Choosing moments to bound the energy of a 12-site piece of the triangular lattice in the Hubbard model

The sites, with one orbital each, lie on a triangular grid:

   1       2
 3   4   5   6   7   8
   9      10  11  12

The 19 nearest-neighbour bonds are 3–4–5–6–7–8, 10–11–12, 1–3, 1–4, 2–5, 2–6, 3–9, 4–9, 5–10, 6–10, 6–11, 7–11, 7–12 and 8–12. The Hamiltonian is H = −t Σ hᵢⱼ + U Σ nᵢ↑nᵢ↓, where hᵢⱼ = Σσ (c†ᵢσ cⱼσ + h.c.) hops along a bond. Here t = 1 and U = 4, so energies are in units of t.

E₀ is the lowest energy of this finite lattice model with 12 electrons. Which of 10 families of constraints raise a lower bound on it most?

Bounds are rounded outwards (lower ones down, upper ones up), and in the table of candidates, shares between 1.5% and 2% are rounded down. Unless stated otherwise, gaps and percentages come from the printed numbers.

The one-electron levels are −3.565, −2.688, −1.970, −0.500, 0, 0.167, 0.671, 0.813, 1.385, 1.679, 1.887 and 2.120, so 12 free electrons close a shell below a gap of 0.504, at a total of −17.11. With the interaction, the best determinant found, which breaks spin symmetry with |n↑ − n↓| up to 0.83, gives E₀ ≤ −6.543, and a Lanczos vector of spin 0 over 853,776 determinants gives E₀ ≤ −7.945. Their difference, 1.402, serves as the correlation energy.

A ground state makes the matrix ⟨A†B⟩ positive semidefinite for A, B in any list of operators, and has ⟨A†(Σnᵢ − 12)⟩ = 0, so the least ⟨H⟩ under these conditions is a lower bound. The first list has 1, cᵢσ, nᵢ, nᵢ↑nᵢ↓, cᵢ↑cᵢ↓, the spins Sᵢ and their adjoints. Averaging over spin rotations and the symmetry (1↔9) leaves 413 unknown moments, and the bound is −16.454. No state has the optimal moments found. They make site 6 empty, single and double with probabilities p₀ = 0.000, p₁ = 1.000 and p₂ = 0.000, for which Cauchy–Schwarz limits √(⟨h₂₆⟩² + ⟨h₅₆⟩² + ⟨h₆₇⟩² + ⟨h₆,₁₀⟩² + ⟨h₆,₁₁⟩²) to √(8p₁)(√p₀ + √p₂) = 0.00, yet they have √(1.168² + 0.533² + 0.997² + 0.458² + 0.656²) = 1.81.

At site 3 the equations of motion are
  [c₃↑, H] = −c₁↑ − c₄↑ − c₉↑ + 4n₃↓c₃↑,
  [n₃↓c₃↑, H] = 4n₃↓c₃↑ − (n₃↓c₁↑ − S⁻₃c₁↓ + c†₁↓c₃↑c₃↓) − (n₃↓c₄↑ − S⁻₃c₄↓ + c†₄↓c₃↑c₃↓) − (n₃↓c₉↑ − S⁻₃c₉↓ + c†₉↓c₃↑c₃↓).
They suggest some of these 10 candidates, each taken together with adjoints, spin-rotated images and i ↔ j:
- Hubbard operators: nᵢ↓cᵢ↑ on the 12 sites
- bond hops: c†ᵢσ cⱼσ′ on the 19 bonds
- bond pairs: cᵢσ cⱼσ′ on the 19 bonds
- spin-dressed electrons: Sᶻᵢcⱼ↑ + S⁻ᵢcⱼ↓ on the 19 bonds
- charge-dressed electrons: nᵢcⱼ↑ on the 19 bonds
- spin-3/2 operators: S⁺ᵢcⱼ↓ on the 19 bonds
- spin twists: Sᵢ×Sⱼ on the 19 bonds
- distant pair dressings: c†ₖ↓cᵢ↑cᵢ↓ on the 17 pairs i, k two bonds apart
- distant pairs: cᵢσ cₖσ′ on the 17 pairs i, k two bonds apart
- two-site density matrices: ρ ⪰ 0 on the 19 bonds

Each round tries every candidate left. The table gives the share of the remaining gap that it closes, and the best is kept. A row ends when its family is kept, and too large means over 3500 moments. Nothing tried in round 4 reaches 2%, so we stop there. Figures for sets whose bounds aren't printed use unrounded values.

candidate | round 1 | round 2 | round 3 | round 4
Hubbard operators | 73%
bond hops | 73% | 18% | 7% | too large
bond pairs | 41% | 0.4% | 0% | too large
spin-dressed electrons | 0% | 59%
charge-dressed electrons | 51% | 15% | 15%
spin-3/2 operators | 0% | 0% | 9% | too large
spin twists | 0% | 0% | 1.5% | too large
distant pair dressings | 7% | 2% | 7% | too large
distant pairs | 9% | 0% | 9% | too large
two-site density matrices | 30% | 3% | 0.3% | 0%

round | added | moments | largest block | seconds for the kept set | E₀ ≥ | gap/correlation energy
1 | Hubbard operators | 580 | 22 | 0.2 | −10.209 | 161%
2 | spin-dressed electrons | 1671 | 56 | 2.1 | −8.867 | 66%
3 | charge-dressed electrons | 3484 | 90 | 18 | −8.727 | 56%

The spin-dressed electrons work together with the Hubbard operators: they raise the bound by under 0.001 in round 1, but by 1.342 in round 2. Once the Hubbard operators are in, the gain from bond hops falls from 6.225 to 0.401. Leaving one family out of the final set multiplies its gap by 3.2 (Hubbard operators), 2.4 (spin-dressed electrons) and 1.18 (charge-dressed electrons).

Here are some uncertified moments of the optima found, beside the symmetry-averaged trial state's. Spin correlations are left out where the energy needn't fix them yet.

moment | round 1 | round 2 | round 3 | trial state
⟨n₁⟩ | 1.017 | 1.001 | 0.996 | 0.956
⟨n₂⟩ | 1.020 | 1.021 | 1.022 | 1.019
⟨n₃⟩ | 0.979 | 0.990 | 0.998 | 1.014
⟨n₄⟩ | 0.981 | 1.002 | 1.010 | 1.027
⟨n₅⟩ | 1.008 | 1.017 | 1.017 | 1.016
⟨n₆⟩ | 0.967 | 0.969 | 0.965 | 0.996
⟨n₇⟩ | 0.982 | 0.992 | 0.989 | 1.037
⟨n₁↑n₁↓⟩ | 0.069 | 0.075 | 0.073 | 0.056
⟨n₂↑n₂↓⟩ | 0.078 | 0.099 | 0.101 | 0.118
⟨n₃↑n₃↓⟩ | 0.079 | 0.101 | 0.100 | 0.095
⟨n₄↑n₄↓⟩ | 0.094 | 0.126 | 0.124 | 0.128
⟨n₅↑n₅↓⟩ | 0.110 | 0.139 | 0.141 | 0.153
⟨n₆↑n₆↓⟩ | 0.096 | 0.124 | 0.122 | 0.147
⟨n₇↑n₇↓⟩ | 0.087 | 0.116 | 0.115 | 0.145
⟨h₁₃⟩ | 0.866 | 0.867 | 0.864 | 0.858
⟨h₁₄⟩ | 0.745 | 0.683 | 0.669 | 0.722
⟨h₂₅⟩ | 0.851 | 0.778 | 0.765 | 0.813
⟨h₂₆⟩ | 0.842 | 0.898 | 0.895 | 0.957
⟨h₃₄⟩ | 0.705 | 0.557 | 0.472 | 0.201
⟨h₄₅⟩ | 0.813 | 0.964 | 0.995 | 0.861
⟨h₅₆⟩ | 0.605 | 0.514 | 0.505 | 0.410
⟨S₁·S₃⟩ | – | −0.334 | −0.353 | −0.386
⟨S₁·S₄⟩ | – | −0.238 | −0.249 | −0.294
⟨S₂·S₅⟩ | – | −0.222 | −0.210 | −0.180
⟨S₂·S₆⟩ | – | −0.285 | −0.273 | −0.242
⟨S₃·S₄⟩ | – | −0.018 | 0.007 | 0.117
⟨S₄·S₅⟩ | – | −0.273 | −0.279 | −0.207

With the multipliers checked in interval arithmetic, the families kept give −8.727 ≤ E₀ ≤ −7.945. For other values of U, here is the bracket with the first list and Hubbard operators, and the share of it that one more family closes.

U | −8 | −2 | 1 | 2 | 8 | 16
E₀ ≤ | −53.423 | −24.282 | −14.147 | −11.584 | −4.648 | −2.496
E₀ ≥ | −55.218 | −24.946 | −14.463 | −12.703 | −7.185 | −4.317
bond hops | 11% | 12% | 16% | 16% | 22% | 22%
bond pairs | 0% | 0% | 0% | 0% | 2% | 3%
spin-dressed electrons | 17% | 36% | 67% | 60% | 70% | 79%
charge-dressed electrons | 52% | 42% | 29% | 17% | 18% | 17%
spin-3/2 operators | 0% | 0% | 0% | 0% | 0% | 0%
spin twists | 0% | 0% | 0% | 0% | 0% | 0%
distant pair dressings | 6% | 15% | 13% | 8% | 1% | 0.1%
distant pairs | 0% | 0% | 0.2% | 0% | 0% | 0%
two-site density matrices | 6% | 6% | 0.3% | 1% | 7% | 10%